Counting the levels of He⁺ beside an antiproton under −0.08 at R = 10

An electron in ℝ³ has H = −½Δ − 2/r_A + 1/r_B in atomic units, with A and B fixed 10 apart. How many states, not counting spin, lie below E = −0.08?

Intervals for energies are rounded outwards (lower ends down, upper ends up). The percentage comes from the printed numbers.

The united atom, of charge 1, has n < 5/2 there, or 1 + 4 = 5 states. Separate atoms, each shifted by the other charge over R, have 1 + 4 + 9 = 14 on A under −9/50. The classical phase space holds 14.5. None of this is a proof.

With ξ = (r_A+r_B)/10, η = (r_B−r_A)/10 and axial angular momentum ±m, 2r_Ar_B(H + 0.08) splits into
X = −∂(ξ²−1)∂ + m²/(ξ²−1) + 4(ξ²−1) − 10ξ and Y = −∂(1−η²)∂ + m²/(1−η²) + 4(1−η²) − 30η.
Its positive prefactor keeps the number of negative directions, so each pair of eigenvalues with αᵢ + βⱼ < 0 is one level under −0.08, whose united-atom name has l = j+m and n = i+l+1. On Laguerre and Legendre series X and Y are diagonal plus squares. Dropping all squares gives αᵢ ≥ 4(2i+m+1) − m²/4 − 13.75 and βⱼ ≥ l(l+1) − 30. Keeping the squares among the first N and L coefficients raises these floors, and setting the other coefficients to zero gives ceilings. That brackets the number of levels at each m:
N | L | m=0 | m=1 | m=2 | m≥3 | states | time
0 | 0 | 0–24 | 0–15 | 0–10 | 0–6 | 0–86 | 1 ms
2 | 3 | 3–16 | 2–9 | 1–3 | 0–1 | 9–42 | 7 ms
3 | 5 | 5–10 | 3 | 1 | 0 | 13–18 | 8 ms
4 | 7 | 5–6 | 3 | 1 | 0 | 13–14 | 9 ms
5 | 9 | 6 | 3 | 1 | 0 | 14 | 10 ms

Here are the eigenvalues, each certified to a unit in its last place, and the last β with which each α has a negative sum. All of them grow with m, so the first empty m ends the list.
m = 0: α = −7.81, −0.28, 10.43, 23.52, …; β = −21.90, −6.18, 7.67, 19.32, …. −7.81 pairs up to 7.67 (1sσ to 3dσ); −0.28 pairs up to −6.18 (2sσ, 3pσ); 10.43 pairs up to −21.90 (3sσ).
m = 1: α = −5.2, 4.3, 16.3, …; β = −13.4, 1.5, 14.5, …. −5.2 pairs up to 1.5 (2pπ, 3dπ); 4.3 pairs up to −13.4 (3pπ).
m = 2: α = −2.3, 8.7, …; β = −4.3, 9.9, …. −2.3 pairs up to −4.3 (3dδ).
m = 3: α = 0.7, …; β = 5.5, …. No sum is negative.
That makes exactly 6 + 2×(3 + 1) = 14 states.

Compared with the united atom, 3pπ, 3pσ, 3dσ, 3dδ, 3sσ and 3dπ have sunk below −0.08. The last level in is 3dσ, in [−0.0817, −0.0816], and the first out is 4sσ, in [−0.0742, −0.0741]. Phase space was 3.6% too high.

At R = 20, X's last terms become 16(ξ²−1) − 20ξ, and Y's 16(1−η²) − 60η.
m = 0: α = −13.6, 1.6, 20.5, 42.2, 66.4, …; β = −47.1, −22.1, 0.6, 20.8, …. −13.6 pairs up to 0.6 (1sσ to 3dσ); 1.6 pairs up to −22.1 (2sσ, 3pσ); 20.5 pairs up to −22.1 (3sσ, 4pσ); 42.2 pairs up to −47.1 (4sσ).
m = 1: α = −7.09, 10.16, 30.55, 53.60, …; β = −33.90, −9.99, 11.55, …. −7.09 pairs up to −9.99 (2pπ, 3dπ); 10.16 pairs up to −33.90 (3pπ); 30.55 pairs up to −33.90 (4pπ).
m = 2: α = −0.4, 18.6, 40.5, …; β = −20.3, 2.6, …. −0.4 pairs up to −20.3 (3dδ); 18.6 pairs up to −20.3 (4dδ).
m = 3: α = 6.43, …; β = −6.19, …. No sum is negative.
That makes exactly 8 + 2×(4 + 2) = 20 states. From R = 10, the list gains 4dδ, 4pπ, 4pσ and 4sσ.

At R = 40, X's last terms become 64(ξ²−1) − 40ξ, and Y's 64(1−η²) − 120η.
m = 0: α = −25.6, 5.5, 40.5, 78.7, 119.9, …; β = −98.5, −56.6, −17.5, 18.5, 51.0, …. −25.6 pairs up to 18.5 (1sσ to 4fσ); 5.5 pairs up to −17.5 (2sσ to 4dσ); 40.5 pairs up to −56.6 (3sσ, 4pσ); 78.7 pairs up to −98.5 (4sσ).
m = 1: α = −11.0, 22.1, 58.7, 98.5, …; β = −76.8, −36.2, 1.4, 35.7, …. −11.0 pairs up to 1.4 (2pπ to 4fπ); 22.1 pairs up to −36.2 (3pπ, 4dπ); 58.7 pairs up to −76.8 (4pπ).
m = 2: α = 3.6, 38.6, 76.9, …; β = −54.7, −15.6, 20.5, …. 3.6 pairs up to −15.6 (3dδ, 4fδ); 38.6 pairs up to −54.7 (4dδ).
m = 3: α = 18.2, 55.1, …; β = −32.4, 5.4, …. 18.2 pairs up to −32.4 (4fφ).
m = 4: α = 33.0, …; β = −9.8, …. No sum is negative.
That makes exactly 10 + 2×(6 + 3 + 1) = 30 states. From R = 10, the list gains 4fφ, 4fδ, 4fπ, 4fσ, 4dδ, 4dπ, 4dσ, 4pπ, 4pσ and 4sσ.